A one-dimensional cluster A₂B with contact forces

The real line holds two bosons A of mass 1 and one particle B of mass 5. H = Σpᵢ²/2mᵢ + Σgᵢⱼδ(xᵢ − xⱼ) over three pairs (ħ = 1), where g(AA) = −1 and g(AB) = −4. Is A₂B stable, and where is the bottom E of its spectrum?

Decimal bounds, including those on the margin of stability, are rounded outwards (lower ones down, upper ones up). Percentages come from the printed bounds.

A pair of reduced mass μ has the cusp exp(−κ|x|), with κ = −μg: κ(AA) = 1 × 1/2 = 1/2 and κ(AB) = 4 × 5/6 = 10/3. So A₂ is bound at −½ × 1/2 × 1 = −1/4 and AB is bound at −½ × 10/3 × 4 = −20/3.

Hall–Post: the internal kinetic energy is the sum of the pairs' relative ones with weights (mᵢ + mⱼ)/7, and each weight divides that pair's energy. That gives E ≥ −(1/4)/(2/7) − 2 × (20/3)/(6/7) = −1183/72 ≥ −16.4306.

Barta: E is at least the least Hψ/ψ of any positive ψ. The product ψ of the three cusps cancels every δ, and decays in each gap at the rate a = Σκ of the pairs spanning it. With vᵢ = −∂ᵢ ln ψ/mᵢ, the two orderings up to reflection have
ordering | a | v | Hψ/ψ = −Σ½mv² | probability
AAB | 23/6, 20/3 | −23/6, −17/6, 4/3 | −529/72 − 289/72 − 40/9 = −569/36 | 23/43
ABA | 23/6, 23/6 | −23/6, 0, 23/6 | −529/72 − 529/72 = −529/36 | 20/43
The least value, in AAB, proves E ≥ −569/36 ≥ −15.8056. The probabilities go as 1/Πa, halved for ABA with no separate mirror image, and averaging gives E ≤ −7889/516 ≤ −15.2887.

The v need not be a gradient. Squaring ∂ᵢ + mᵢvᵢ proves E ≥ −max Σ½mv² whenever the separation speeds of two neighbours, before and after their exchange, add up to at least −2g: 2 for AA and 8 for AB. The optimum rounds to this, with v reversed and negated in mirror images.
ordering | v | Σ½mv²
AAB | −3.78, −2.78, 1.31 | 15.29865
ABA | −3.91, 0, 3.91 | 15.2881
In AAB, for instance, AA has 2 × 1 = 2 and AB has 4.09 + 3.91 = 8 with ABA. Hence E ≥ −15.29865.

For an upper bound, let the rate in a gap depend freely on the two groups that it separates: a = 3.9 for A–AB and 6.6 for B–A₂.
ordering | probability | v | Σ½mv² | contacts Σga
AAB | 0.5417 | −3.9, −2.7, 1.32 | 15.61 | −3.9 − 26.4 = −30.3
ABA | 0.4583 | −3.9, 0, 3.9 | 15.21 | −15.6 − 15.6 = −31.2
The unrounded entries give E ≤ −15.2880, and sums of 3, 8 and 24 such functions, with identical particles told apart and then symmetrized, give −15.2910, −15.2917 and −15.2918 (0.37 s).

Against E ≤ −15.2918, relative gaps are 7.4% for Hall–Post, 3.4% for Barta and 0.014% for the unrounded v, whose bound is −15.2939 (4 ms). Uncertified, the optimum's multipliers (and the trial state) give probability 0.544 (0.540) to AAB and 0.456 (0.460) to ABA, while ⟨δ⟩ is 2.06 (2.07) for AA and 3.57 (3.56) for AB.

Thresholds are −20/3 for A + AB and −1/4 for B + A₂. So A₂B is stable, by at least 8.6251 and at most 8.6273, against A + AB.